Necessary and sufficient conditions for the well r(2 − r)²e^(−r) to bind

In the continuum in three dimensions, H = −∇² − g v(r) (ħ = 1, mass ½), with v(r) = r(2 − r)²e^(−r). For angular momenta ℓ = 0, 1, 2, 4, 6, 7 and 12, bound the coupling at which the first bound state appears.

Bounds and their coefficients are rounded outwards (lower bounds down, sufficient couplings up). The table of lower bounds and the errors come from the printed numbers.

With t = ln r and λ = ℓ + ½, a sector binds exactly when some w(t), which stands for √r times the radial function, has ∫(w′² + λ²w²) dt < g∫q w² dt, where q = r²v. Hölder's inequality and the sharp Sobolev inequality on the line then require g^p I(p) ≥ C(2λ)^(2p−1), with I(p) = ∫q^p dt and C = p^p Γ(p)²/((p − 1)^(p−1) Γ(2p)) (Glaser–Martin–Grosse–Thirring). p = 1 is Bargmann's condition.

I(1) = ∫ [(4r² − 4r³ + r⁴)e^(−r)] dr = 8 − 24 + 24 = 8, so g ≥ λ/4
I(2) = ∫ [(16r⁵ − 32r⁶ + 24r⁷ − 8r⁸ + r⁹)e^(−2r)] dr = 30 − 180 + 945/2 − 630 + 2835/8 = 375/8 = 46.875, so g ≥ 0.33730λ^(3/2)
I(3) = ∫ [(64r⁸ − 192r⁹ + 240r¹⁰ − 160r¹¹ + 60r¹² − 12r¹³ + r¹⁴)e^(−3r)] dr = 19425280/59049 ≈ 328.969, so g ≥ 0.27972λ^(5/3)
I(4) = ∫ [(256r¹¹ − 1024r¹² + 1792r¹³ − 1792r¹⁴ + 1120r¹⁵ − 448r¹⁶ + 112r¹⁷ − 16r¹⁸ + r¹⁹)e^(−4r)] dr ≈ 2446.78, so g ≥ 0.24397λ^(7/4)
I(6) = ∫ [(4096r¹⁷ − 24576r¹⁸ + 67584r¹⁹ − 112640r²⁰ + 126720r²¹ − 101376r²² + 59136r²³ − 25344r²⁴ + 7920r²⁵ − 1760r²⁶ + 264r²⁷ − 24r²⁸ + r²⁹)e^(−6r)] dr ≈ 146981, so g ≥ 0.20537λ^(11/6)
p → ∞ is Hardy's bound. q peaks at r ≈ 6.00, where dq/dr = r²(12 − 20r + 9r² − r³)e^(−r) vanishes, and q ≤ 25931/3027 gives g ≥ 0.11673λ².

The resulting lower bounds on g are:
ℓ | p = 1 | 2 | 3 | 4 | 6 | ∞
0 | 0.125 | 0.119 | 0.0881 | 0.0725 | 0.0576 | 0.0291
1 | 0.375 | 0.619 | 0.549 | 0.496 | 0.431 | 0.262
2 | 0.625 | 1.3332 | 1.288 | 1.21 | 1.10 | 0.729
4 | 1.12 | 3.21 | 3.4309 | 3.392 | 3.23 | 2.36
6 | 1.62 | 5.58 | 6.33 | 6.4555 | 6.35 | 4.93
7 | 1.87 | 6.92 | 8.03 | 8.292 | 8.256 | 6.56
12 | 3.12 | 14.9 | 18.8 | 20.27 | 21.063 | 18.2

Martin's s-wave condition is g² ∫v dr ∫r²v dr ≥ 1. Here ∫v dr = 4 − 8 + 6 = 2 and ∫r²v dr = 24 − 96 + 120 = 48, so g ≥ 0.102.

Any trial w gives a sufficient coupling, the left side's integral over the right's. Calogero's has a kink at r = R, and the Sobolev optimizers are smooth.
ℓ = 0: √min(r/R, R/r) with R = 5.9 gives 1/5.9288, or 0.169. √sech(ln(r/5.8)) gives (3π/8)/7.30768, or 0.1613.
ℓ = 1: min(r/R, R/r)^(3/2) with R = 5.9 gives 3/3.8733, or 0.775. √sech(3 ln(r/5.9)) gives (9π/8)/5.53130, or 0.6390.
ℓ = 2: min(r/R, R/r)^(5/2) with R = 6 gives 5/2.8079, or 1.79. sech(5 ln(r/6)/2) gives (20/3)/4.97251, or 1.3408.
ℓ = 4: min(r/R, R/r)^(9/2) with R = 6 gives 9/1.7604, or 5.12. sech²(9 ln(r/6)/4) gives (72/5)/4.19107, or 3.4359.
ℓ = 6: min(r/R, R/r)^(13/2) with R = 6 gives 13/1.2655, or 10.28. sech³(13 ln(r/6)/6) gives (832/35)/3.67961, or 6.4604.
ℓ = 7: min(r/R, R/r)^(15/2) with R = 6 gives 15/1.1072, or 13.55. sech³(5 ln(r/6)/2) gives (192/7)/3.28784, or 8.343.
ℓ = 12: min(r/R, R/r)^(25/2) with R = 6 gives 25/0.67736, or 37.0. sech⁵(5 ln(r/6)/2) gives (12800/231)/2.61627, or 21.180.

A validated node count gives the true thresholds, and relative errors are measured from the middle of its interval. The table has them for the better upper bound and for the best finite p above. Its last columns share out the latter's loss, unless that is negligible, between the two inequalities, in the true state (uncertified).
ℓ | between | upper bound's error | p | its error | Hölder's share | Sobolev's
0 | 0.15600 and 0.15601 | 3.4% | 1 | 20% | 66% | 34%
1 | 0.63541 and 0.63542 | 0.56% | 2 | 2.6% | 68% | 32%
2 | 1.33853 and 1.33854 | 0.17% | 2 | 0.40% | 77% | 23%
4 | 3.43414 and 3.43415 | 0.051% | 3 | 0.094% | 74% | 26%
6 | 6.45849 and 6.45850 | 0.029% | 4 | 0.046% | 72% | 28%
7 | 8.3200 and 8.3201 | 0.28% | 4 | 0.34% | 54% | 46%
12 | 21.1270 and 21.1271 | 0.25% | 6 | 0.30% | 52% | 48%